Raising a lower bound with T1 and T2 operators, a few at a time: two empty orbitals and four lone pairs of dinitrogen trioxide with its O1–N2 bond stretched to 2.95 Å

Dinitrogen trioxide (N₂O₃, SMILES O=N[N+](=O)[O-], with its heavy atoms numbered from the left), with its O1–N2 bond stretched from 1.16 to 2.95 Å. It lies in the xy plane. We keep 8 electrons in 6 localized RHF/6-31G orbitals, and freeze the other 30. Filled in the mean field: 1 = p(N2), 2 = s(O1), 3 = s(N2), 4 = pz(O1). Empty: 5 = pz(N2), 6 = p(O1).

Let a_p and b_p remove an up and a down electron from orbital p, and E_pq = a_p†a_q + b_p†b_q. Then H = Σ h_pq E_pq + ½ Σ (pq|rs) (E_pq E_rs − δ_qr E_ps) is defined by these rounded integrals, with h_pq = h_qp and (pq|rs) = (qp|rs) = (rs|pq). Any others are set to zero. That can drop small repulsion integrals, apart from their mean field, which we add to h. With that and the rounding, this H is only a model of the active space. Energies are in millihartree.
h11 = −3173, h22 = −4163, h33 = −3636, h44 = −3484, h55 = −3178, h66 = −3517, h12 = 5, h13 = 91, h16 = 5, h23 = −6, h26 = −92, h36 = 15, h45 = 6
(11|11) = 694, (11|22) = 185, (11|33) = 666, (11|44) = 182, (11|55) = 639, (11|66) = 193, (22|22) = 795, (22|33) = 183, (22|44) = 769, (22|55) = 177, (22|66) = 768, (33|33) = 717, (33|44) = 181, (33|55) = 683, (33|66) = 191, (44|44) = 802, (44|55) = 175, (44|66) = 721, (55|55) = 730, (55|66) = 184, (66|66) = 800
(13|13) = 132, (15|15) = 36, (16|16) = 4, (24|24) = 157, (26|26) = 156, (35|35) = 136, (46|46) = 40
(11|12) = 3, (11|13) = 3, (11|16) = 33, (11|26) = 24, (11|36) = −13, (11|45) = 4, (22|13) = −24, (22|16) = −27, (22|36) = 8, (22|45) = −7, (33|12) = 3, (33|16) = 32, (33|26) = 23, (33|36) = −16, (33|45) = 4, (44|13) = −23, (44|16) = −25, (44|36) = 7, (44|45) = −8, (55|12) = 3, (55|16) = 31, (55|26) = 21, (55|36) = −15, (55|45) = 4, (66|13) = −26, (66|16) = −28, (66|36) = 8, (66|45) = −7
(12|26) = −7, (13|26) = −6, (13|36) = 8, (14|46) = −2, (15|56) = 3, (16|36) = −2, (23|26) = 2, (24|25) = −2, (24|35) = 3, (35|56) = −4

E₀ is the lowest energy of this finite-basis H for N↑ = 4 up and N↓ = 4 down electrons. Write u_p = a_p†a_p and d_p = b_p†b_p for the occupations. ⟨H⟩ is linear in the moments, the expectation values of normal-ordered products, which make up the reduced density matrices (RDMs). As H is real, we can take the state to be real, so that a product and its adjoint have the same moment. We also average every state over exchanging up and down, so that ⟨d1⟩ = ⟨u1⟩ and so on. Minimizing ⟨H⟩ over all values of the moments that meet a chosen set of necessary conditions is a semidefinite program, and gives a lower bound (the variational 2-RDM method, or bootstrap).

The N-representability conditions that we impose are:
- Sum rules: ⟨(N↑ − 4)X⟩ = ⟨(N↓ − 4)X⟩ = 0, where X is 1, a_p†a_q or b_p†b_q.
- The square O†O has ⟨O†O⟩ ≥ 0 for every real combination O of the operators in a chosen basis, so that their moment matrix ⟨A†B⟩ is positive semidefinite. It has a block for each way of changing N↑ and N↓, up to exchanging them: a†a (with b†b and 1), a†b, aa, ba, a†a†, a†b†, a and a†. Complete blocks give the P (pair), Q (hole pair) and G (particle–hole) conditions.

For a cubic operator O, the three-body terms cancel in the anticommutator {O†, O} = O†O + OO†, which we take as its square. So ⟨{O†, O}⟩ ≥ 0 is one more condition on the same moments (Erdahl). Cubic operators in the basis get blocks of their own, with entries ⟨{A†, B}⟩. The blocks are a†aa (with b†ba) and b†aa, which if complete give the T2 condition, and aaa and baa, which give T1.

This H is small enough to diagonalize, so we do that first. To make a trial state, we take the main kets of the exact lowest state, and optimize and round their amplitudes. This trial state, which we don't normalize, gives an upper bound. In its kets, pq creates the singlet pair a_p†b_q† + a_q†b_p†, and pp creates a_p†b_p†.
ψ = 1000|16 22 33 45⟩ + 499|15 22 33 46⟩ − 137|11 22 33 45⟩ + 28|22 33 45 66⟩ + 23|16 22 33 44⟩ + 8|11 26 33 45⟩ + 7|11 22 34 56⟩ − 7|16 22 33 55⟩ + 6|11 22 45 66⟩ − 6|11 24 33 56⟩ − 6|11 25 34 66⟩ − 6|14 22 35 66⟩ + 5|11 33 45 66⟩ + 3|11 22 35 46⟩ − 3|11 24 35 66⟩ + 2|11 22 33 55⟩ − 2|16 22 44 55⟩ − 2|16 23 44 55⟩
Its energy is U ≈ −18035.384. The orbitals hold 1.01, 2.00, 2.00, 1.00, 1.00 and 0.99 electrons. By the gap we mean U minus the lower bound, and by a gain or loss a rise or fall of the lower bound. We also use E₀ to judge our progress and decide when to stop.

We start with every linear and quadratic operator in the basis. The bound is then −18036.358.

At each step we look for single operators or small groups that would rule out the current minimizer, and shortlist them, mainly by cheap estimates that use ψ. We try each candidate by solving again, and keep the one that raises the bound most per operator. Those that we show or work through are picked afterwards: the winner, and a sample that favours large gains and violations. Choices are made before rounding, and ties or very near ties are broken arbitrarily. Gains, losses and computed bounds follow from the rounded gaps, so a very small gain or loss shows as zero. Moments, matrix entries, weights and other diagnostics are each rounded from unrounded values, so they can disagree in the last digits, or show as zero when small. Numbers are computed in floating point unless they are called proved. Proved bounds are rounded outwards, and the windows between them come from the printed numbers. By the minimizer we mean the optimal moments, taken near their analytic centre if they aren't unique.

In tables, O combines the new operators, and perhaps some already in the basis, so that its square has a negative average at the minimizer.

Steps 1 to 3, showing only what we keep:
step | gap | add | O | ⟨{O†, O}⟩ | in ψ | gain
1 | 0.974 | b1†b6a5, b4†b5a5 | b4†b5a5 − 0.2 b1†b6a5 | −0.055 | 0.027 | 0.317
2 | 0.657 | a6†a5a1 | b4†b5a5 + 0.2 a6†a5a1 | −0.038 | 0.027 | 0.156
3 | 0.501 | a1†a6a5 | a1†a6a5 − 0.6 b1†b6a5 | −0.062 | 0.015 | 0.093

The dual solution is a certificate: it writes ⟨H⟩ as the bound plus nonnegative terms, such as weighted squares. A term's slack is its value in ψ, so the slacks add up to the gap and show where the bound, or ψ, falls short. In a tight certificate, an operator's square can therefore have a large weight only if the operator nearly annihilates ψ. A certificate's split into squares isn't unique, so squares that we quote in different places can come from different splits. If a square averages to −v at the minimizer, forcing it up to zero should raise the bound by about kv²/2, where k is its stiffness. A new operator often gains more than that, since it allows other squares too. One extra solve gives the stiffness of every square: 1/k = gᵀ(∇²Φ)⁻¹g, where g is the gradient of that average with respect to the independent moments, and Φ = −μ Σ log det is the interior-point solver's barrier, summed over the blocks and scalar inequalities, at the central path's point with μ = gap/200.

Step 4. The gap is 0.408. We try 30 candidates, and show 11.
(a) The minimizer has ⟨u5d6⟩ = 0.34 (0.41 in ψ) and ⟨a1†b4†b6a5⟩ = 0.04 (0.00 in ψ; coefficient 0 in ⟨H⟩). For A = b6a5a4, B = b4a4a1 and C = b5a6a4,
⟨{A†, A}⟩ = 1 − ⟨u4⟩ − ⟨u5⟩ − ⟨u6⟩ + ⟨u4u5⟩ + ⟨u4d6⟩ + ⟨u5d6⟩ = 0.11
⟨{A†, B}⟩ = −⟨a1†b4†b6a5⟩ = −0.04, ⟨{B†, B}⟩ = 1 − ⟨u1⟩ − 2⟨u4⟩ + ⟨u1u4⟩ + ⟨u1d4⟩ + ⟨u4d4⟩ = 0.00
⟨{A†, C}⟩ = ⟨a5†b6†b5a6⟩ = 0.33, ⟨{B†, C}⟩ = −⟨a1†b4†b5a6⟩ = −0.01, ⟨{C†, C}⟩ = 1 − ⟨u4⟩ − ⟨u5⟩ − ⟨u6⟩ + ⟨u4u6⟩ + ⟨u4d5⟩ + ⟨u5d6⟩ = 0.58
So O = A + 0.5B − 0.5C has ⟨{O†, O}⟩ = −0.11, against 0.002 in ψ.
Adding b4a4a1, b6a5a4 and b5a6a4 would give the enlarged matrix the lowest eigenvalue −0.070, whose eigenvector's square has stiffness 27, which suggests a gain of 0.066. They gain 0.056, though none of them helps alone.
(b) The minimizer has ⟨u5u6⟩ = 0.149 (0.08 in ψ), ⟨u1d6⟩ = 0.437 (0.412 in ψ), ⟨u6⟩ = 0.494, ⟨u1u5⟩ = 0.29, ⟨u1u6⟩ = 0.06, ⟨u1d5⟩ = 0.212 and ⟨a5†b6†b5a6⟩ = 0.331. For O = b6†b5a1 − 0.5 a6†a5a1,
⟨{O†, O}⟩ = [⟨u6⟩ + ⟨u1d5⟩ − ⟨u1d6⟩ − ⟨u5u6⟩] + 0.25[⟨u6⟩ + ⟨u1u5⟩ − ⟨u1u6⟩ − ⟨u5u6⟩] − ⟨a5†b6†b5a6⟩ = 0.120 + 0.144 − 0.331 = −0.067, against 0.0082 in ψ.
Adding b6†b5a1 would give eigenvalue −0.065 and stiffness 28, so we expect 0.059. It gains 0.052.
(c) The minimizer has ⟨u5d6⟩ = 0.344 (0.41 in ψ), ⟨u1⟩ = 0.507 and ⟨u1u5⟩ = 0.295. For O = b1†b5a6 − 0.5 b1†b6a5,
⟨{O†, O}⟩ = [⟨u1⟩ − ⟨u1u5⟩ − ⟨u1d6⟩ + ⟨u5d6⟩] + 0.25[⟨u1⟩ − ⟨u1u6⟩ − ⟨u1d5⟩ + ⟨u5d6⟩] − ⟨a5†b6†b5a6⟩ = 0.119 + 0.145 − 0.331 = −0.067, against 0.0081 in ψ.
Adding b1†b5a6 would give eigenvalue −0.055 and stiffness 15, so we expect 0.023. It gains 0.050.
Gains from other candidates: u1a4 → 0.001; u1a5 → 0.001; u4a5 → 0.025; u6a4 → 0.001; u6a5 → 0.003; d1a5 → 0.002; b4†b6a6 → 0.004; b4†a6a5, b5†a5a1 and b6†a6a1 → 0.056.
We keep b6†b5a1, which takes two electrons from p(N2) and pz(N2) and puts one into p(O1). To see why b6†b5a1 and a6†a5a1 go together, note that b6†b5a1|15 22 33 46⟩ = a6†a5a1|16 22 33 45⟩. These kets have amplitudes 499 and 1000 in ψ, so they cancel in b6†b5a1 − 0.5 a6†a5a1. Its square averages to 0.0082 in ψ, against 0.17 for b6†b5a1 alone. The new certificate has b6†b5a1 in the square of b6†b5a1 + 0.96 b4†b5a5 − 0.92 a1†a6a5 − 0.31 a6†a5a1 + …, with weight 0.80.

Step 5. The gap is 0.356. We try 31 candidates, and show 9.
Slack in each block or other part of the certificate, leaving out any that rounds to zero: a†a 0.052, a†b 0.021, ba 0.030, a†a† 0.049, a†b† 0.063, a†aa 0.141.
(a) The minimizer has ⟨u5d6⟩ = 0.347 (0.41 in ψ), ⟨u1d6⟩ = 0.463 (0.41 in ψ), ⟨u1⟩ = 0.508, ⟨u1u5⟩ = 0.325, ⟨u1u6⟩ = 0.03, ⟨u5u6⟩ = 0.15 and ⟨a1†b5†b1a5⟩ = −0.175. For O = b1†b5a6 − 0.5 a1†a6a5,
⟨{O†, O}⟩ = [⟨u1⟩ − ⟨u1u5⟩ − ⟨u1d6⟩ + ⟨u5d6⟩] + 0.25[⟨u1⟩ − ⟨u1u5⟩ − ⟨u1u6⟩ + ⟨u5u6⟩] + ⟨a1†b5†b1a5⟩ = 0.067 + 0.076 − 0.175 = −0.032, against 0.049 in ψ.
Adding b1†b5a6 would give eigenvalue −0.034 and stiffness 48, so we expect 0.028. It gains 0.098.
(b) The minimizer has ⟨u1d4⟩ = 0.354 (0.42 in ψ), ⟨u1u6⟩ = 0.030 (0.08 in ψ), ⟨u4⟩ = 0.500, ⟨u6⟩ = 0.493, ⟨u1u4⟩ = 0.15, ⟨u4d6⟩ = 0.175 and ⟨a4†b6†b4a6⟩ = −0.175. For O = b4a6a1 + 0.5 b6a4a1,
⟨{O†, O}⟩ = [1 − ⟨u1⟩ − ⟨u4⟩ − ⟨u6⟩ + ⟨u1u6⟩ + ⟨u1d4⟩ + ⟨u4d6⟩] + 0.25[1 − ⟨u1⟩ − ⟨u4⟩ − ⟨u6⟩ + ⟨u1u4⟩ + ⟨u1d6⟩ + ⟨u4d6⟩] + ⟨a4†b6†b4a6⟩ = 0.058 + 0.072 − 0.175 = −0.045, against 0.041 in ψ.
Adding b6a4a1 and b4a6a1 would give eigenvalue −0.035 and stiffness 81, so we expect 0.050. They gain 0.096, though neither helps alone.
(c) The minimizer has ⟨a1†b6†b1a6⟩ = 0.44 (0.33 in ψ; coefficient 8 in ⟨H⟩, counting every term with this moment) and ⟨a1†b6†b5a4⟩ = 0.05 (0.00 in ψ; coefficient 0 in ⟨H⟩). For A = a1†a6a5, B = b1†b6a5 and C = b4†b6a6,
⟨{A†, A}⟩ = ⟨u1⟩ − ⟨u1u5⟩ − ⟨u1u6⟩ + ⟨u5u6⟩ = 0.2989
⟨{A†, B}⟩ = ⟨a1†b6†b1a6⟩ = 0.4379, ⟨{B†, B}⟩ = ⟨u1⟩ − ⟨u1u6⟩ − ⟨u1d5⟩ + ⟨u5d6⟩ = 0.6433
⟨{A†, C}⟩ = −⟨a1†b6†b4a5⟩ = −0.0288, ⟨{B†, C}⟩ = −⟨a1†b6†b5a4⟩ = −0.0475, ⟨{C†, C}⟩ = ⟨u4⟩ − ⟨u4u6⟩ − ⟨u4d6⟩ + ⟨u6d6⟩ = 0.0078
So O = A − 0.73B − 0.7C has ⟨{O†, O}⟩ = −0.0020, against 0.048 in ψ.
Adding b4†b6a6 would give eigenvalue −0.0016 and stiffness 34, so we expect less than 0.001. It gains 0.007.
Gains from other candidates: d1a5 → 0.005; b4†b5a4 → 0.027; b6†b1a5 → 0.051; b1†a4a1, b5†a6a1 and b5†a5a4 → 0.081; b1†a4a1 and b5†a5a4 → 0.079; b4†a5a4 and b6†a6a5 → 0.100.
We keep b1†b5a6, which takes two electrons from pz(N2) and p(O1) and puts one into p(N2). The new certificate has b1†b5a6 in the square of b4†b5a5 − 0.18 b1†b5a6 + 0.08 a1†a6a5 + 0.04 b6†b5a1 + …, with weight 48.

Step 6. The gap is 0.258. We try 29 candidates, and show 10.
(a) The minimizer has ⟨a1†b6†b1a6⟩ = 0.354 (0.330 in ψ; coefficient 8 in ⟨H⟩). For A = a1†a6a5, B = b1†b6a5 and C = u4a5,
⟨{A†, A}⟩ = ⟨u1⟩ − ⟨u1u5⟩ − ⟨u1u6⟩ + ⟨u5u6⟩ = 0.1899
⟨{A†, B}⟩ = ⟨a1†b6†b1a6⟩ = 0.3539, ⟨{B†, B}⟩ = ⟨u1⟩ − ⟨u1u6⟩ − ⟨u1d5⟩ + ⟨u5d6⟩ = 0.667
⟨{A†, C}⟩ = ⟨u4a1†a6⟩ = −0.052, ⟨{B†, C}⟩ = ⟨d4a1†a6⟩ = −0.004, ⟨{C†, C}⟩ = ⟨u4⟩ = 0.50
So O = A − 0.53B + 0.1C has ⟨{O†, O}⟩ = −0.0028, against 0.0072 in ψ.
Adding u4a5 would give eigenvalue −0.0032 and stiffness 83, so we expect less than 0.001. It gains 0.013.
(b) The minimizer has ⟨a1†a6†a5a4⟩ = 0.031 (0.000 in ψ; coefficient 0 in ⟨H⟩) and ⟨a1†b6†b4a5⟩ = 0.031 (0.000 in ψ; coefficient 0 in ⟨H⟩). For A = b4†b6a6, B = b1†b5a6, C = a1†a6a5 and D = b1†b6a5,
⟨{A†, A}⟩ = ⟨u4⟩ − ⟨u4u6⟩ − ⟨u4d6⟩ + ⟨u6d6⟩ = 0.0070
⟨{A†, B}⟩ = −⟨a1†a6†a5a4⟩ = −0.0310, ⟨{B†, B}⟩ = ⟨u1⟩ − ⟨u1u5⟩ − ⟨u1d6⟩ + ⟨u5d6⟩ = 0.1512
⟨{A†, C}⟩ = −⟨a1†b6†b4a5⟩ = −0.0309, ⟨{B†, C}⟩ = −⟨a1†b5†b1a5⟩ = 0.1627, ⟨{C†, C}⟩ = ⟨u1⟩ − ⟨u1u5⟩ − ⟨u1u6⟩ + ⟨u5u6⟩ = 0.190
⟨{A†, D}⟩ = −⟨a1†b6†b5a4⟩ = −0.0535, ⟨{B†, D}⟩ = ⟨a5†b6†b5a6⟩ = 0.3109, ⟨{C†, D}⟩ = ⟨a1†b6†b1a6⟩ = 0.3539, ⟨{D†, D}⟩ = ⟨u1⟩ − ⟨u1u6⟩ − ⟨u1d5⟩ + ⟨u5d6⟩ = 0.667
So O = A + 0.7B + 0.6C − 0.6D has ⟨{O†, O}⟩ = −0.0060, against 0.016 in ψ.
Adding b4†b6a6 would give eigenvalue −0.0040 and stiffness 6.6, so we expect less than 0.001. It gains 0.004.
Gains from other candidates: u6a5 → 0.001; d1a5 → 0.005; b4†b1a1 → 0.005; b4†b5a4 → 0.009; b6†b1a5 → 0.008; b6†b5a6 → 0.002; b6†a5a4 → 0.011; b6a4a1 and b1a6a4 → 0.004.
We keep u4a5, which takes two electrons from pz(O1) and pz(N2) and puts one into pz(O1). Note that (b4†b5a5)†|16 22 33 44⟩ = (u4a5)†|16 22 33 45⟩. These kets have amplitudes 23 and 1000 in ψ, so they cancel in the adjoint of b4†b5a5 − 0.023 u4a5. Its square averages to 0.00012 in ψ, against 0.00038 for b4†b5a5 alone. The new certificate has u4a5 in the square of b4†b5a5 − 0.1 b1†b5a6 + 0.03 a1†a6a5 − 0.024 u4a5 + …, with weight 48.

Step 7. The gap is 0.245. We try 30 candidates, and show 8.
add | lowest eigenvector of the enlarged matrix | eigenvalue −v | eigenvector's square in ψ | k | kv²/2 | gain
a5†a6a1, b5†b6a1 | 0.9 a5†a6a1 − 0.4 b5†b6a1 + 0.07 b1†b5a6 − 0.04 b1†b6a5 + … | −0.0036 | 0.0012 | 690 | 0.004 | 0.005
d2a5 | 0.5 b1†b5a6 − 0.5 b6†b5a1 − 0.4 b1†b6a5 − 0.04 d2a5 + … | −0.00073 | 0.0042 | 810 | <0.001 | 0.003
b4†b1a1 | 0.7 b4†b1a1 − 0.7 b6†b5a1 + 0.2 a6†a5a1 + 0.2 b1†b5a6 + … | −0.0076 | 0.011 | 9.2 | <0.001 | 0.007
b4†b6a6 | 0.7 b4†b6a6 + 0.5 b1†b5a6 − 0.3 b1†b6a5 + 0.3 a1†a6a5 + … | −0.0089 | 0.010 | 5.2 | <0.001 | 0.005
b5†b6a6 | 0.7 a1†a6a5 + 0.5 b6†b5a1 − 0.3 b1†b5a6 − 0.2 b5†b6a6 + … | −0.00024 | 0.0051 | 1600 | <0.001 | 0.001
b6†b5a6 | 0.6 a1†a6a5 − 0.5 b6†b5a1 − 0.4 b1†b5a6 − 0.09 b6†b5a6 + … | −0.0021 | 0.0032 | 1200 | 0.003 | 0.006
b6†a5a4 | b6†a5a4 | −0.00045 | 0.000019 | 130000 | 0.013 | 0.014
b6a6a1 | b6a6a1 | −0.00028 | 0.00010 | 130000 | 0.005 | 0.007
We keep b6†a5a4, which takes two electrons from pz(O1) and pz(N2) and puts one into p(O1).

Step 8. The gap is 0.231. We try 30 candidates, and show 11.
Slack by part: a†a 0.032, a†b 0.005, ba 0.013, a†a† 0.035, a†b† 0.058, a†aa 0.087, b†aa 0.001.
Terms with most slack, taking at most one from each block: the square of b4†b5a5 − 0.13 b1†b5a6 + 0.12 a1†a6a5 + 0.03 b6†b5a1 + … with weight 64 has 0.08; the square of a2†a3† + 0.22 a2†a6† − 0.07 a1†a3† + 0.04 a3†a6† + … with weight 398 has 0.021.
(a) The minimizer has ⟨u4u5⟩ = 0.068 (0.082 in ψ) and ⟨a1†a6†a5a4⟩ = 0.027 (0.000 in ψ; coefficient 0 in ⟨H⟩). For A = b6†a5a4 and B = b6†a6a1,
⟨{A†, A}⟩ = ⟨u6⟩ + ⟨u4u5⟩ − ⟨u4d6⟩ − ⟨u5d6⟩ = 0
⟨{A†, B}⟩ = ⟨a1†a6†a5a4⟩ = 0.027, ⟨{B†, B}⟩ = ⟨u6⟩ + ⟨u1u6⟩ − ⟨u1d6⟩ − ⟨u6d6⟩ = 0.14
So O = A − 0.2B has ⟨{O†, O}⟩ = −0.0052, against 0.0066 in ψ.
Adding b6†a6a1 would give eigenvalue −0.0053 and stiffness 55, so we expect 0.001. It gains 0.001.
(b) The minimizer has ⟨a1†b6†b1a6⟩ = 0.362 (0.330 in ψ; coefficient 8 in ⟨H⟩). For A = b6†b1a5, B = a1†a6a5, C = a6†a5a1 and D = b1†b6a5,
⟨{A†, A}⟩ = ⟨u6⟩ − ⟨u1u6⟩ + ⟨u1d5⟩ − ⟨u5d6⟩ = 0.1992
⟨{A†, B}⟩ = ⟨a1†b1†b6a6⟩ = −0.00269, ⟨{B†, B}⟩ = ⟨u1⟩ − ⟨u1u5⟩ − ⟨u1u6⟩ + ⟨u5u6⟩ = 0.1996
⟨{A†, C}⟩ = −⟨a1†b6†b1a6⟩ = −0.3619, ⟨{B†, C}⟩ = 0, ⟨{C†, C}⟩ = ⟨u6⟩ + ⟨u1u5⟩ − ⟨u1u6⟩ − ⟨u5u6⟩ = 0.6647
⟨{A†, D}⟩ = 0, ⟨{B†, D}⟩ = ⟨a1†b6†b1a6⟩ = 0.3619, ⟨{C†, D}⟩ = −⟨a1†b1†b6a6⟩ = 0.0027, ⟨{D†, D}⟩ = ⟨u1⟩ − ⟨u1u6⟩ − ⟨u1d5⟩ + ⟨u5d6⟩ = 0.6650
So O = A + 0.94B + 0.55C − 0.5D has ⟨{O†, O}⟩ = −0.0019, against 0.012 in ψ.
Adding b6†b1a5 would give eigenvalue −0.0021 and stiffness 770, so we expect 0.002. It gains 0.010.
Gains from other candidates: u2a5 → 0.003; u3a5 → 0.003; d1a5 → 0.008; d5a5 → 0.001; d6a5 → 0.002; b6†b5a6 → 0.007; b1†a5a1 and b4†a5a4 → 0.000; b5†a4a1 → 0.009; b6a4a1 and b1a6a4 → 0.005.
We keep b6†b1a5, which takes two electrons from p(N2) and pz(N2) and puts one into p(O1). The new certificate has b6†b1a5 in the square of b4†b5a5 + 0.12 a1†a6a5 + 0.12 b6†b1a5 − 0.06 b1†b5a6 + …, with weight 42.

Step 9. The gap is 0.221. We try 30 candidates, and show 11.
(a) The minimizer has ⟨a1†b6†b1a6⟩ = 0.350 (0.330 in ψ; coefficient 8 in ⟨H⟩). For A = b6a4a1 and B = b1a6a4,
⟨{A†, A}⟩ = 1 − ⟨u1⟩ − ⟨u4⟩ − ⟨u6⟩ + ⟨u1u4⟩ + ⟨u1d6⟩ + ⟨u4d6⟩ = 0.1820
⟨{A†, B}⟩ = −⟨a1†b6†b1a6⟩ = −0.3496, ⟨{B†, B}⟩ = 1 − ⟨u1⟩ − ⟨u4⟩ − ⟨u6⟩ + ⟨u1d4⟩ + ⟨u1d6⟩ + ⟨u4u6⟩ = 0.658
So O = A + 0.5B has ⟨{O†, O}⟩ = −0.0031, against 0.00016 in ψ.
Adding b6a4a1 and b1a6a4 would give eigenvalue −0.0029 and stiffness 650, so we expect 0.003. They gain 0.003, though neither helps alone.
(b) The minimizer has ⟨u4u5⟩ = 0.073 (0.082 in ψ) and ⟨u4d5⟩ = 0.426 (0.418 in ψ). For A = b6†a5a4 and B = b5†a4a1,
⟨{A†, A}⟩ = ⟨u6⟩ + ⟨u4u5⟩ − ⟨u4d6⟩ − ⟨u5d6⟩ = 0
⟨{A†, B}⟩ = ⟨a1†b6†b5a5⟩ = −0.0032, ⟨{B†, B}⟩ = ⟨u5⟩ + ⟨u1u4⟩ − ⟨u1d5⟩ − ⟨u4d5⟩ = 0.0006
So O = A + 0.9B has ⟨{O†, O}⟩ = −0.0053, against 0.00019 in ψ.
Adding b5†a4a1 would give eigenvalue −0.0029 and stiffness 1900, so we expect 0.008. It gains 0.009.
Gains from other candidates: a4†a6a1, b4†b1a1 and b4†b1a6 → 0.007; u6a5 → 0.001; b1†b5a1 → 0.003; d3a5 → 0.008; b4†b5a4 → 0.012; d4a5 → 0.009; d6a5 → 0.003; b6†b5a6 → 0.002; b4a6a1, b1a6a4 and b6a6a4 → 0.001.
We keep b4†b5a4, which takes two electrons from pz(O1) and pz(N2) and puts one into pz(O1). Note that (b4†b5a5)†|16 22 33 44⟩ = −(b4†b5a4)†|16 22 33 45⟩. These kets have amplitudes 23 and 1000 in ψ, so they cancel in the adjoint of b4†b5a5 + 0.023 b4†b5a4. Its square averages to 0.00014 in ψ, against 0.00038 for b4†b5a5 alone. The new certificate has b4†b5a4 in the square of b4†b5a5 − 0.1 b1†b5a6 + 0.1 b6†b5a1 + 0.012 b4†b5a4 + …, with weight 78.

Step 10. The gap is 0.209. We try 29 candidates, and show 11.
(a) The minimizer has ⟨a1†b6†b5a5⟩ = −0.004 (0.000 in ψ; coefficient 12 in ⟨H⟩) and ⟨u4u5⟩ = 0.077 (0.082 in ψ). For A = b6†a5a4 and B = b5†a4a1,
⟨{A†, A}⟩ = ⟨u6⟩ + ⟨u4u5⟩ − ⟨u4d6⟩ − ⟨u5d6⟩ = 0
⟨{A†, B}⟩ = ⟨a1†b6†b5a5⟩ = −0.0036, ⟨{B†, B}⟩ = ⟨u5⟩ + ⟨u1u4⟩ − ⟨u1d5⟩ − ⟨u4d5⟩ = 0.000
So O = A + 0.9B has ⟨{O†, O}⟩ = −0.0065, against 0.00019 in ψ.
Adding b5†a4a1 would give eigenvalue −0.0033 and stiffness 1900, so we expect 0.010. It gains 0.010.
(b) The minimizer has ⟨a1†b6†b1a6⟩ = 0.342 (0.330 in ψ; coefficient 8 in ⟨H⟩) and ⟨u4a1†a6⟩ = −0.026 (−0.040 in ψ; coefficient −92 in ⟨H⟩). For A = a1†a6a5, B = b1†b6a5, C = d1a5 and D = u4a5,
⟨{A†, A}⟩ = ⟨u1⟩ − ⟨u1u5⟩ − ⟨u1u6⟩ + ⟨u5u6⟩ = 0.1807
⟨{A†, B}⟩ = ⟨a1†b6†b1a6⟩ = 0.3421, ⟨{B†, B}⟩ = ⟨u1⟩ − ⟨u1u6⟩ − ⟨u1d5⟩ + ⟨u5d6⟩ = 0.665
⟨{A†, C}⟩ = ⟨d1a1†a6⟩ = −0.0677, ⟨{B†, C}⟩ = ⟨d5a1†a6⟩ = −0.029, ⟨{C†, C}⟩ = ⟨u1⟩ = 0.506
⟨{A†, D}⟩ = ⟨u4a1†a6⟩ = −0.026, ⟨{B†, D}⟩ = ⟨d4a1†a6⟩ = −0.027, ⟨{C†, D}⟩ = ⟨u1d4⟩ = 0.413, ⟨{D†, D}⟩ = ⟨u4⟩ = 0.5
So O = A − 0.5B + 0.25C − 0.2D has ⟨{O†, O}⟩ = −0.0064, against 0.0079 in ψ.
Adding d1a5 would give eigenvalue −0.017 and stiffness 8.9, so we expect 0.001. It gains 0.003.
Gains from other candidates: u1a5 → 0.004; u6a5 → 0.000; b1†b5a1 → 0.003; d6a5 → 0.002; b1†a5a1, b6†a5a1 and b6†a6a5 → 0.003; b4†a4a1 → 0.001; b5†a5a1 → 0.002; b6a4a1, b1a6a4 and b6a6a4 → 0.002; b6a5a1, b5a6a1 and b6a6a5 → 0.003.
We keep b5†a4a1, which takes two electrons from p(N2) and pz(O1) and puts one into pz(N2). The new certificate has b5†a4a1 in the square of b6†a5a4 + 0.04 b5†a4a1, with weight 57, and its cross terms with b5†a4a1 supply 4.8 of the coefficient 12 of ⟨a1†b6†b5a5⟩ in ⟨H⟩.

Step 11. The gap is 0.199. We try 48 candidates, and show 7.
Gains from some candidates: u1a5 → 0.004; u6a5 → 0.000; b1†b5a1, d6a5 and b6†b5a6 → 0.011; d1a5 → 0.002; b1†a5a1, b1†a6a5 and b4†a5a4 → 0.000; b1a4a1, b4a6a1 and b1a6a4 → 0.000; b4a6a1 and b6a6a4 → 0.000.
A larger group can help where its members can't. So when progress is slow, we may also add many of a block's operators at once, and repeatedly drop those that the certificate needs least. Of the groups along the way that are small enough for one step (never over 14) and keep over 15% of the gain that the pruning starts with, we take the one that gains most per operator. Blocks that are hardly violated or lack fewer than four operators are left out. A dash means that the operators added gain too little to be worth pruning, or that pruning left no such group. In blocks a†aa, b†aa and baa the pruning starts from only 64 of the missing operators.
block | lowest eigenvalue if complete | missing operators | gain from all | group left by pruning | its gain | per operator
a†aa | −0.072 | 297 | 0.174 | u1a6, u4a1, a5†a6a4, u5a6, u6a1, d1a1, b1†b6a1, b4†b5a1, b4†b1a5, d4a6, d5a1, b5†b1a5, d5a6, d6a6 | 0.013 | 0.0009
b†aa | −0.054 | 88 | 0.121 | b1†a4a1, b1†a5a4, b4†a4a1, b4†a5a1, b4†a5a4, b4†a6a5, b5†a5a1, b5†a4a3, b5†a6a4, b5†a6a5, b6†a6a1, b6†a6a4, b6†a6a5 | 0.066 | 0.0051
baa | −0.054 | 90 | 0.073 | b4a4a1, b5a4a1, b6a4a1, b4a5a1, b5a5a1, b1a5a4, b6a5a4, b1a6a4, b4a6a4, b4a6a5, b5a6a5 | 0.050 | 0.0045
We keep b1†a4a1, b1†a5a4, b4†a4a1, b4†a5a1, b4†a5a4, b4†a6a5, b5†a5a1, b5†a4a3, b5†a6a4, b5†a6a5, b6†a6a1, b6†a6a4 and b6†a6a5.

Step 12. The gap is 0.133. We try 40 candidates, and show 4.
Slack by part: a†a 0.023, a†b 0.005, ba 0.004, a†a† 0.027, a†b† 0.046, a†aa 0.008, b†aa 0.020.
Terms with most slack: the square of b5†a6a4 − 0.28 b4†a6a5 − 0.18 b6†a6a1 + 0.15 b4†a4a1 + … with weight 164 has 0.018; the square of a2†a3† + 0.22 a2†a6† + 0.07 a3†a6† − 0.05 a1†a3† + … with weight 441 has 0.017; the square of u6 + d6 + u4 − 3.45 + … with weight 307 has 0.010.
Gains from some candidates: b1†a6a4 and b6†a4a1 → 0.000; b3†a6a1 → 0.002; b3†a6a2 → 0.001; b4a5a4 and b5a5a4 → 0.000.
We again add many operators at once and prune them. In blocks a†aa, b†aa and baa the pruning starts from only 64 of the missing operators.
block | lowest eigenvalue if complete | missing operators | gain from all | group left by pruning | its gain | per operator
a†aa | −0.0029 | 297 | 0.108 | a4†a6a1, a5†a6a1, u6a5, b4†b6a1, d4a5, b4†b6a6, b5†b1a1, b5†b6a1, b5†b1a6, b5†b6a6, d6a5 | 0.007 | 0.0006
b†aa | −0.0026 | 75 | 0.055 | b1†a6a1, b1†a3a2, b2†a6a1, b2†a3a2, b3†a6a1, b3†a3a2 | 0.012 | 0.0020
baa | −0.0028 | 90 | 0.014 | b4a3a1, b5a3a1, b6a5a1, b5a3a2, b6a4a3, b1a5a3, b2a5a3, b6a5a3, b4a6a3, b5a6a3, b1a6a5, b6a6a5 | 0.006 | 0.0005
We keep b1†a6a1, b1†a3a2, b2†a6a1, b2†a3a2, b3†a6a1 and b3†a3a2.

Step 13. The gap is 0.121. We try 30 candidates, and show 7.
add | eigenvector | −v | in ψ | k | kv²/2 | gain
a2†a5a3 | 0.9 b4†b5a5 + 0.4 a2†a5a3 − 0.03 b6†b5a1 + 0.03 a1†a6a5 + … | −0.000026 | 0.00022 | 700000 | <0.001 | 0.000
d6a5 | 0.7 b6†b1a5 − 0.4 b4†b5a5 − 0.4 a1†a6a5 + 0.1 d6a5 + … | −0.00046 | 0.00027 | 3000 | <0.001 | 0.002
b1†a5a1 | 0.8 b4†a5a4 + 0.5 b1†a5a1 − 0.2 b6†a6a5 + … | −0.0035 | 0.00006 | 19 | <0.001 | 0.000
b3†a2a1 | 0.7 b2†a3a2 − 0.4 b3†a3a2 − 0.4 b4†a5a1 − 0.2 b3†a2a1 + … | −0.0000053 | 0.000059 | 16000000 | <0.001 | 0.001
b4†a6a4 | 0.9 b1†a6a1 + 0.4 b4†a6a4 − 0.2 b5†a6a5 − 0.1 b4†a4a1 + … | −0.0035 | 0.00072 | 30 | <0.001 | 0.001
b6†a5a1 | 0.8 b1†a4a1 − 0.4 b6†a6a4 + 0.3 b6†a6a5 − 0.2 b6†a5a1 + … | −0.00013 | 0.00010 | 2600 | <0.001 | 0.000
b6†a3a2 | 0.6 b3†a3a2 − 0.6 b2†a3a2 − 0.5 b6†a5a4 − 0.007 b6†a3a2 + … | −0.000020 | 0.000035 | 4000000 | 0.001 | 0.005
We keep b6†a3a2, which takes two electrons from s(O1) and s(N2) and puts one into p(O1).

Step 14. The gap is 0.116. We try 30 candidates, and show 8.
add | eigenvector | −v | in ψ | k | kv²/2 | gain
d2a5 | b4†b5a5 − 0.1 b6†b1a5 + 0.09 b1†b5a6 − 0.03 d2a5 + … | −0.000054 | 0.00023 | 150000 | <0.001 | 0.000
d6a5 | 0.7 b6†b1a5 − 0.4 a1†a6a5 − 0.4 b4†b5a5 + 0.1 d6a5 + … | −0.00049 | 0.00028 | 2800 | <0.001 | 0.001
b1†a5a1 | 0.8 b4†a5a4 + 0.5 b1†a5a1 − 0.2 b6†a6a5 + … | −0.0035 | 0.00005 | 19 | <0.001 | 0.000
b1†a6a4 | 0.8 b1†a4a1 − 0.4 b6†a6a4 − 0.4 b1†a6a4 + 0.2 b4†a5a4 + … | −0.00036 | 0.00031 | 1000 | <0.001 | 0.000
b1†a6a4, b6†a4a1 | 0.6 b1†a4a1 + 0.5 b6†a4a1 − 0.5 b1†a6a4 − 0.4 b6†a6a4 + … | −0.0012 | 0.00008 | 280 | <0.001 | 0.000
b2†a5a4 | 0.8 b2†a3a2 − 0.4 b6†a5a4 − 0.3 b4†a5a1 + 0.017 b2†a5a4 + … | −0.000020 | 0.000054 | 8000000 | 0.002 | 0.004
b4†a6a4 | 0.9 b1†a6a1 + 0.4 b4†a6a4 − 0.2 b5†a6a5 − 0.1 b4†a4a1 + … | −0.0036 | 0.00070 | 30 | <0.001 | 0.001
b6a5a1, b5a6a1, b1a6a5 | 0.9 b1a6a5 + 0.4 b5a6a1 + 0.3 b6a5a1 | −0.00046 | 0.00020 | 2400 | <0.001 | 0.000
We keep b2†a5a4, which takes two electrons from pz(O1) and pz(N2) and puts one into s(O1).

Step 15. The gap is 0.112. We try 45 candidates, and show 6.
Gains from some candidates: a4†a6a1 and b4†b1a6 → 0.000; b3†a5a4 → 0.002; d6a5 → 0.002; b1†a5a1 → 0.000; b4†a6a4 → 0.001; b4a5a1, b1a5a4 and b6a5a4 → 0.000.
We again add many operators at once and prune them. In blocks a†aa, b†aa and baa the pruning starts from only 64 of the missing operators.
block | lowest eigenvalue if complete | missing operators | gain from all | group left by pruning | its gain | per operator
a†aa | −0.0070 | 297 | 0.087 | – | – | –
b†aa | −0.0043 | 67 | 0.034 | b1†a3a1, b1†a6a4, b2†a3a1, b3†a4a3, b3†a6a4, b5†a5a4, b6†a4a3 | 0.005 | 0.0007
baa | −0.0043 | 90 | 0.014 | b6a4a1, b6a5a1, b4a6a1, b5a6a1, b1a5a3, b5a6a3, b1a6a5, b6a6a5 | 0.001 | 0.0001
We keep b3†a5a4, which takes two electrons from pz(O1) and pz(N2) and puts one into s(N2).

Step 16. The gap is 0.110. We try 41 candidates, and show 9.
add | eigenvector | −v | in ψ | k | kv²/2 | gain
d6a5 | 0.7 b6†b1a5 − 0.5 b4†b5a5 − 0.4 a1†a6a5 + 0.1 d6a5 + … | −0.00049 | 0.00024 | 3300 | <0.001 | 0.002
b1†a5a1 | 0.8 b4†a5a4 + 0.5 b1†a5a1 − 0.2 b6†a6a5 + … | −0.0043 | 0.00005 | 19 | <0.001 | 0.001
b1†a6a4, b6†a4a1 | 0.6 b1†a4a1 − 0.5 b1†a6a4 + 0.5 b6†a4a1 − 0.4 b6†a6a4 + … | −0.0010 | 0.00008 | 290 | <0.001 | 0.001
b4†a6a4 | 0.9 b1†a6a1 + 0.4 b4†a6a4 − 0.2 b5†a6a5 − 0.1 b4†a4a1 + … | −0.0041 | 0.00064 | 29 | <0.001 | 0.001
b5†a5a4 | 0.9 b1†a4a1 + 0.4 b5†a5a4 − 0.3 b6†a6a4 − 0.05 b6†a6a5 + … | −0.00064 | 0.000065 | 2400 | <0.001 | 0.002
b6†a4a1 | 0.8 b1†a4a1 − 0.4 b6†a6a4 + 0.3 b6†a4a1 − 0.2 b6†a6a5 + … | −0.00026 | 0.00024 | 1200 | <0.001 | 0.001
b6†a5a1 | 0.7 b1†a4a1 + 0.4 b6†a6a5 − 0.4 b6†a6a4 − 0.2 b6†a5a1 + … | −0.00013 | 0.00010 | 4100 | <0.001 | 0.001
b4a5a1, b1a5a4 | 0.9 b1a5a4 − 0.4 b4a5a1 | −0.0027 | 0.0013 | 22 | <0.001 | 0.000
b4a6a1, b1a6a4 | 0.9 b4a6a1 − 0.4 b1a6a4 | −0.0040 | 0.00014 | 22 | <0.001 | 0.000
We keep d6a5, which takes two electrons from pz(N2) and p(O1) and puts one into p(O1).

Step 17. The gap is 0.108. We try 37 candidates, and show 9.
(a) The minimizer has ⟨u1u4⟩ = 0.0877 (0.0890 in ψ) and ⟨a5†b6†b5a6⟩ = 0.325 (0.328 in ψ; coefficient 0 in ⟨H⟩). For A = b1†a4a1, B = b5†a5a4 and C = b6†a6a4,
⟨{A†, A}⟩ = ⟨u1⟩ + ⟨u1u4⟩ − ⟨u1d1⟩ − ⟨u1d4⟩ = 0.16228
⟨{A†, B}⟩ = ⟨a1†b5†b1a5⟩ = −0.16193, ⟨{B†, B}⟩ = ⟨u5⟩ + ⟨u4u5⟩ − ⟨u4d5⟩ − ⟨u5d5⟩ = 0.1619
⟨{A†, C}⟩ = ⟨a1†b6†b1a6⟩ = 0.3278, ⟨{B†, C}⟩ = −⟨a5†b6†b5a6⟩ = −0.3246, ⟨{C†, C}⟩ = ⟨u6⟩ + ⟨u4u6⟩ − ⟨u4d6⟩ − ⟨u6d6⟩ = 0.6627
So O = A + 0.4B − 0.3C has ⟨{O†, O}⟩ = −0.00049, against 0.00014 in ψ.
Adding b5†a5a4 would give eigenvalue −0.00048 and stiffness 4400, so we expect 0.001. It gains 0.002.
(b) The minimizer has ⟨a1†b4†b1a4⟩ = 0.3296 (0.3282 in ψ; coefficient 0 in ⟨H⟩) and ⟨u4u5⟩ = 0.0810 (0.0819 in ψ). For A = b4†a5a4 and B = b1†a5a1,
⟨{A†, A}⟩ = ⟨u4⟩ + ⟨u4u5⟩ − ⟨u4d4⟩ − ⟨u4d5⟩ = 0.1619
⟨{A†, B}⟩ = −⟨a1†b4†b1a4⟩ = −0.3296, ⟨{B†, B}⟩ = ⟨u1⟩ + ⟨u1u5⟩ − ⟨u1d1⟩ − ⟨u1d5⟩ = 0.663
So O = A + 0.5B has ⟨{O†, O}⟩ = −0.0020, against 0.00010 in ψ.
Adding b1†a5a1 would give eigenvalue −0.0018 and stiffness 21, so we expect less than 0.001. It gains 0.000.
(c) The minimizer has ⟨u1d5⟩ = 0.1684 (0.1708 in ψ) and ⟨a1†b4†b1a4⟩ = 0.3296 (0.3282 in ψ; coefficient 0 in ⟨H⟩). For A = b1a5a4, B = b4a5a1 and C = b6a5a4,
⟨{A†, A}⟩ = 1 − ⟨u1⟩ − ⟨u4⟩ − ⟨u5⟩ + ⟨u1d4⟩ + ⟨u1d5⟩ + ⟨u4u5⟩ = 0.1619
⟨{A†, B}⟩ = ⟨a1†b4†b1a4⟩ = 0.3296, ⟨{B†, B}⟩ = 1 − ⟨u1⟩ − ⟨u4⟩ − ⟨u5⟩ + ⟨u1u5⟩ + ⟨u1d4⟩ + ⟨u4d5⟩ = 0.6689
⟨{A†, C}⟩ = −⟨a1†a6⟩ + ⟨d4a1†a6⟩ + ⟨d5a1†a6⟩ = 0, ⟨{B†, C}⟩ = ⟨a1†b4†b6a4⟩ = 0.026, ⟨{C†, C}⟩ = 1 − ⟨u4⟩ − ⟨u5⟩ − ⟨u6⟩ + ⟨u4u5⟩ + ⟨u4d6⟩ + ⟨u5d6⟩ = 0.16
So O = A − 0.5B + 0.1C has ⟨{O†, O}⟩ = −0.0015, against 0.00061 in ψ.
Adding b4a5a1, b1a5a4 and b6a5a4 would give eigenvalue −0.0013 and stiffness 24, so we expect less than 0.001. They gain 0.000.
Gains from other candidates: u1a5 → 0.001; u2a5 → 0.001; d4a5 → 0.001; b6†b5a6 → 0.001; b4†a6a4 → 0.001; b4a6a1 and b1a6a4 → 0.000.
We keep b5†a5a4, which takes two electrons from pz(O1) and pz(N2) and puts one into pz(N2). The new certificate has b5†a5a4 in the square of b6†a6a5 + 0.98 b4†a5a4 − 0.95 b1†a4a1 − 0.79 b5†a5a4 + …, with weight 5.1, and its cross terms with b5†a5a4 supply 8.0 of the coefficient 16 of ⟨d5a4†a5⟩ in ⟨H⟩.

With 35 operators added, the bound is −18035.490 and the gap is 0.106. We stop here, after trying two more steps and undoing them, because they gain little per operator. The first one's best candidate, b6†a4a1, would gain only 0.001. Adding many operators at once and pruning them gives no better small group.

To judge what completing one block would gain, we can add up kv²/2 over the negative eigenvectors that it would have at the last minimizer:
block | lowest eigenvalue | Σ kv²/2 | gain
a†aa | −0.0021 | 0.036 | 0.081
b†aa | −0.0013 | 0.009 | 0.028
aaa | 0 | 0 | 0.000
baa | −0.0015 | 0.002 | 0.012
Completing every cubic block would leave a gap of 0.025.

The sum-of-squares certificate for the conditions that we chose, rounded to rational numbers and verified in exact arithmetic, proves E₀ ≥ −18035.491. These are some of its main squares:
weight | operator | slack
357 | u6 + 0.99 u4 + 0.94 d6 − 3.48 + … | 0.010
141 | a2†a3 − 0.71 b3†b2 − 0.65 b2†b3 + 1.07 + … | 0.003
99 | b5†a6a4 − 0.2 b6†a6a1 + 0.19 b4†a5a1 + 0.16 b4†a4a1 + … | 0.008
35 | b4†a5a1 − 0.58 b6†a5a4 − 0.56 b5†a4a1 − 0.3 b1†a6a1 + … | 0.007
6.3 | b6†a6a5 + 0.98 b4†a5a4 − 0.68 b1†a4a1 − 0.65 b5†a5a4 + … | 0.001
1.9 | b1†a4a1 + 0.56 b5†a5a4 − 0.22 b6†a6a4 + … | 0.0002
Note that b1†a4a1|16 22 33 45⟩ = b6†a6a4|16 22 33 45⟩ and b1†a4a1|15 22 33 46⟩ = −b6†a6a4|16 22 33 45⟩. In ψ, |16 22 33 45⟩ and |15 22 33 46⟩ have amplitudes 1000 and 499, so they cancel in b1†a4a1 − 0.5 b6†a6a4. Its square averages to 0.0001 in ψ, against 0.17 for b1†a4a1 alone.

With the trial state, we have proved −18035.491 ≤ E₀ ≤ −18035.384, a window of 0.107. Our earlier diagonalization gave E₀ ≈ −18035.399, so the lower bound is off by 0.092 and the upper by 0.015.